Bosons with three-body repulsion on the body-centred cubic lattice at fixed chemical potential: moment bootstrap

Each site of the infinite body-centred cubic lattice holds any number of bosons, n = b†b. A site has 8 neighbours.
H = −Σ_⟨ij⟩ (b_i†b_j + h.c.) + 20 Σ n_i(n_i − 1) + (40/3) Σ n_i(n_i − 1)(n_i − 2) − 39 Σ n_i.
Bound e, the lowest energy per site over all particle numbers.

Bounds and proved ranges are rounded outwards (lower ends down, upper ends up). Gaps come from the rounded bounds.

For a first lower bound, dropping (b_i − b_j)†(b_i − b_j) ≥ 0 from every bond leaves 20n(n − 1) + (40/3)n(n − 1)(n − 2) − 47n on each site. For n = 0, 1, 2, … this convex function starts 0, −47, −54, 59, 372, so e ≥ −54.

Trial states give the upper bounds −43.34 from a mean-field product with ⟨n⟩ = 1.47 and |⟨b⟩| = 0.84; −43.39 from a product of clusters of 4 sites.

The bootstrap works with the moments of a large periodic lattice's ground state, which stays a ground state when averaged over the space group, complex conjugation and the global phase. Let 1 be a neighbour of site 0, and average over the choices. Then
e = −39⟨n⟩ + 20⟨b†²b²⟩ + (40/3)⟨b†³b³⟩ − 8⟨b₀†b₁⟩.
Minimizing this under constraints that the ground state obeys gives a lower bound. For any operators O, the matrix ⟨O†O′⟩ is positive (positivity), and ⟨[H, O]⟩ = 0 (stationarity). As no O can lower the energy, the matrix G(O, O′) = ½⟨O†[H, O′] + O′†[H, O]⟩ is positive too (stability). For example,
G(b, b) = 39⟨n⟩ − 40⟨b†²b²⟩ − 40⟨b†³b³⟩ + 8⟨b₀†b₁⟩
G(b†, b†) = −39 + 41⟨n⟩ + 160⟨b†²b²⟩ + 40⟨b†³b³⟩ − 8⟨b₀†b₁⟩
G(n, n) = 8⟨b₀†b₁⟩
G(b², b²) = 38⟨b†²b²⟩ − 160⟨b†³b³⟩ − 80⟨b†⁴b⁴⟩ + 16⟨b₀†²b₀b₁⟩
G(b†b², b†b²) = −⟨b†²b²⟩ − 241⟨b†³b³⟩ − 240⟨b†⁴b⁴⟩ − 40⟨b†⁵b⁵⟩ + 16⟨b₀†²b₀b₁⟩ + 8⟨b₀†³b₀²b₁⟩
G(b†², b†²) = −76 + 808⟨n⟩ + 1882⟨b†²b²⟩ + 800⟨b†³b³⟩ + 80⟨b†⁴b⁴⟩ − 32⟨b₀†b₁⟩ − 16⟨b₀†²b₀b₁⟩
G(b, b†b²) = −⟨b†²b²⟩ − 120⟨b†³b³⟩ − 40⟨b†⁴b⁴⟩ + 8⟨b₀†²b₀b₁⟩

The first rung is positivity for the operators 1, b₀², b₀³, and b, b† and n on site 0 and its 8 neighbours. Later rungs add stationarity and stability, which grow with the moments in use, and these groups of operators with their adjoints (not counting any that the first rung has):
hops (16 operators): b_i†b_j, n_j on bonds at site 0
cubics (82 operators): b_i, n_i b_i, n_i b_j, b_i†b_j² on the hops' bonds
pairs (33 operators): b_i², b_i b_j there
quartics (49 operators): b_i†²b_i², b_i†²b_i b_j, n_i n_j there
integers: ⟨O†(n₀ − m)(n₀ − m − 1)O′⟩ is positive, for m = 0…3 and O of degree 2 or less
Each dual certificate is checked in interval arithmetic. Its residual is controlled by a priori bounds ⟨b†ᵏbᵏ⟩ ≤ 2.2, 2.6, 2.0, 0.74, … for k = 1, 2, …, which follow from G(bᵏ, bᵏ) ≥ 0.

Each row keeps the earlier constraints. Where there was a choice, the first column shows the gap that each candidate would leave, and the best was taken. Gaps to −43.39 are relative to the size of the best trial state's hopping energy, which is 5.69.
gap if added | added | moments | largest matrix | e ≥ | gap | seconds (other candidates excluded)
– | first rung | 11 | 10 | −56.12 | 224% | 0.04
– | stationarity and stability | 22 | 10 | −56.12 | 224% | 0.04
hops 88%, cubics 80%, pairs 224%, quartics 193%, integers 186% | cubics | 81 | 50 | −47.97 | 80% | 0.2
hops 56%, pairs 80%, quartics 51%, integers 42% | integers | 87 | 50 | −45.76 | 42% | 0.2
hops 33%, pairs 42%, quartics 29% | quartics | 130 | 59 | −45.04 | 29% | 0.3
hops 22%, pairs 28% | hops | 251 | 75 | −44.66 | 22% | 1
– | pairs | 297 | 75 | −44.62 | 22% | 1
The last rung has 11 stationarity equations. Its gap is 45% without integers, 33% without stability, 29% without quartics, 28% without hops, 26% without cubics and still 22% without pairs or without stationarity.

Some optimal moments of the first and last rungs follow. They are uncertified, and quantities at an optimum use their unrounded values. Extremizing a moment on the last rung, with the energy held below the best trial state's, proves a range for it. A dash marks a first-rung moment that isn't in e.
moment | first rung | last rung | proved range
⟨n⟩ | 1.68 | 1.49 | 1.23 to 1.74
⟨b†²b²⟩ | 1.13 | 0.99 | 0.50 to 1.50
⟨b₀†b₁⟩ | 1.68 | 0.84 | 0.61 to 0.98
⟨n₀n₁⟩ | – | 2.14 | 1.48 to 2.98
⟨b†³b³⟩ | 0.00 | 0.02 | −0.01 to 0.14
The density is strictly between 1 and 2, which excludes a Mott insulator of integer filling. In all, −44.62 ≤ e ≤ −43.39. Fitted to the last rung's moments, the operator A ≈ b₀ + 2.22n₀b₀ − 0.93 Σ_j b_j + 0.41n₀ Σ_j b_j − 0.032 Σ_j n_j b_j has ⟨A†A⟩ = 0.029 before rounding, against 1.5 for its first term alone, so its square is a nearly tight constraint.

With stationarity, stability, cubics, integers and quartics added, at other chemical potentials:
coefficient of Σ n | e ≥ | trial state's e | ⟨n⟩
−19 | −20.21 | −19.38 | 0.91 to 1.19
−29 | −31.32 | −30.13 | 0.99 to 1.49
−49 | −61.30 | −59.48 | 1.44 to 1.98
−59 | −79.70 | −78.39 | 1.70 to 2.01